Band minimum with Rashba spin–orbit coupling and a Zeeman term, in a square lattice with plane group p4

A spin-½ particle in the infinite plane has H = p² + p₁σy − p₂σx + 0.4 σz + V, where p₁ and p₂ are the components of −i∇ along ∇x and across it (on the side of ∇y), and

V = −2 C₁ + 1.5 C₂
C₁ = cos(2x + y) + cos(x − 2y)
C₂ = cos 3x + cos 3y

Lengths are in units of a/2π and energies of (2πħ/a)²/2m, for a square of side a. Reciprocal vectors G = (h, j) have integer entries, and |G|² = h² + j². Bound its least energy E₁ over all Bloch vectors.

Bounds are rounded outwards (lower ones down, upper ones up), and squared distances are rounded up. Percentages come from the printed numbers.

Term by term V ≥ −(2×2 + 1.5×2) = −7, and subdividing the cell proves V ≥ v = −5.79. First bound E₀, the least energy of p² + V, whose eigenfunction is positive and so fully symmetric.

function | t = p² | mean square
f₁ = 1 | 0 | 1
f₂ = cos x cos y | 2 | 1/4
f₃ = cos(2x + y) + cos(x − 2y) | 5 | 1
f₄ = cos 2x cos 2y | 8 | 1/4
f₅ = cos 3x + cos 3y | 9 | 1
f₆ = cos(3x − y) + cos(x + 3y) | 10 | 1
f₇ = cos(4x + 2y) + cos(2x − 4y) | 20 | 1
f₈ = cos(4x − 2y) + cos(2x + 4y) | 20 | 1
f₉ = cos(5x + y) + cos(x − 5y) | 26 | 1

C₁f₁ = f₃
C₂f₁ = f₅
Vf₁ = −2 f₃ + 1.5 f₅
C₁f₃ = f₁ + f₆ + (1/2) f₇
C₂f₃ = f₂ + f₄ + (1/2) f₈ + (1/2) f₉
Vf₃ = −2 f₁ + 1.5 f₂ + 1.5 f₄ − 2 f₆ − f₇ + 0.75 f₈ + 0.75 f₉

Orthogonal to f₁ and f₃, p² + V ≥ t + v ≥ 1 − 5.79 = −4.79. So E = −4.791 is a lower bound if the Schur complement of p² + V − E on f₁ and f₃ is nonnegative. Each other function lowers that by at most the product of its couplings over t + v − E, which leaves [[a, b], [b, c]], with
a = 4.791 − 2.25/8.001 ≥ 4.5097
c = 9.791 − 0.5625/1.001 − 0.5625/7.001 − 4/9.001 − 1.5625/19.001 − 0.5625/25.001 ≥ 8.5995
b = −2
As a > 0 and ac ≥ b², E₀ ≥ −4.791. From above, f₁ + u f₃ has energy (−4 u + 5 u²)/(1 + u²), and u = 0.35 gives E₀ ≤ −0.701. More functions give −1.0847 ≤ E₀ ≤ −1.0846.

Without V the least energy is min [p² − √(p² + 0.16)] = −0.41, so E₁ ≥ −6.200. Multiplying the minimizing spinor plane wave by that eigenfunction gives E₁ ≤ E₀ − 0.41 ≤ −1.494. Completing squares, H = (p₁ + 0.5σy)² + (p₂ − 0.5σx)² − 0.5 + 0.4σz + V. A gauge field, even a matrix one, can't bring the kinetic energy below that of the spinor's modulus, so this diamagnetic inequality gives E₁ ≥ E₀ − 0.5 − 0.4 ≥ −1.985. Or give a share s of p² to the spin terms and the rest to V, and add the two parts' least energies. These rows include the best of s = 0.1, 0.2, …, 0.9:

s | spin part ≥ | lattice part ≥ | E₁ ≥
0.1 | −2.516 | −1.206 | −3.722
0.3 | −0.882 | −1.527 | −2.409
0.5 | −0.580 | −2.001 | −2.581

V's symmetries, with the spin turned to match, leave 1/4 of the zone, a triangle with corners Γ = (0, 0), M = (1/2, 1/2) and M′ = (1/2, −1/2). Keep 354 spinor waves, and use H ≥ p² − |p| − 6.19 on the rest, with |p| ≥ |G| − max |k|, in a Schur complement at energy 0.5, to get a lower matrix. Cut the domain into cells, and let μ be the lower matrix's least eigenvalue at k, which is at most the lowest band there. For any point c, μ − |k − c|² is concave in k, so its least value at the corners bounds the whole cell. With rounded entries, eight triangles give E₁ ≥ −1.717:

corners | μ there | c | squared distance to c | least difference
Γ, (1/4, 0), (1/4, −1/4) | −1.687, −1.685, −1.681 | (0.12, −0.12) | 0.029, 0.032, 0.034 | −1.717
Γ, (1/4, 1/4), (1/4, 0) | −1.687, −1.681, −1.685 | (0.12, 0.12) | 0.029, 0.034, 0.032 | −1.717
(1/4, −1/4), (1/2, −1/4), M′ | −1.681, −1.672, −1.664 | (0.36, −0.36) | 0.025, 0.032, 0.040 | −1.706
(1/4, −1/4), (1/2, 0), (1/2, −1/4) | −1.681, −1.677, −1.672 | (0.37, −0.13) | 0.029, 0.034, 0.032 | −1.711
(1/4, 0), (1/4, 1/4), (1/2, 0) | −1.685, −1.681, −1.677 | (0.36, 0.12) | 0.027, 0.029, 0.034 | −1.712
(1/4, 0), (1/2, 0), (1/4, −1/4) | −1.685, −1.677, −1.681 | (0.36, −0.12) | 0.027, 0.034, 0.029 | −1.712
(1/4, 1/4), (1/2, 1/4), (1/2, 0) | −1.681, −1.672, −1.677 | (0.37, 0.13) | 0.029, 0.032, 0.034 | −1.711
(1/4, 1/4), M, (1/2, 1/4) | −1.681, −1.664, −1.672 | (0.36, 0.36) | 0.025, 0.040, 0.032 | −1.706

Ritz's value at Γ gives E₁ ≤ −1.686073. The slack is the distance to the best upper bound, as a share of E₀ − E₁ ≈ 0.601. Now bisect the worst cell repeatedly, each half keeping its parent's bound if that is better. Here the corner values and distances aren't rounded.

method | E₁ ≥ | slack | time
diamagnetic | −1.985 | 50% | –
sharing, s = 0.3 | −2.409 | 120% | –
one triangle | −1.915 | 38% | 0.1 s
eight triangles | −1.715 | 4.8% | 1.5 s
30 triangles | −1.6921 | 1.0% | 6.4 s
120 triangles | −1.68641 | 0.056% | 25 s
500 triangles | −1.686093 | 0.0033% | 120 s

So −1.686093 ≤ E₁ ≤ −1.686073. The spin terms gain between 1.46 and 1.47 times what they do without V. At other couplings:

spin–orbit terms times | E₀ − E₁ | without V | a near-best k
0.5 | [0.445, 0.446] | 0.400 | (0, 0)
1 | [0.601, 0.602] | 0.410 | (0, 0)
1.5 | [1.008, 1.010] | 0.634 | (0, 0)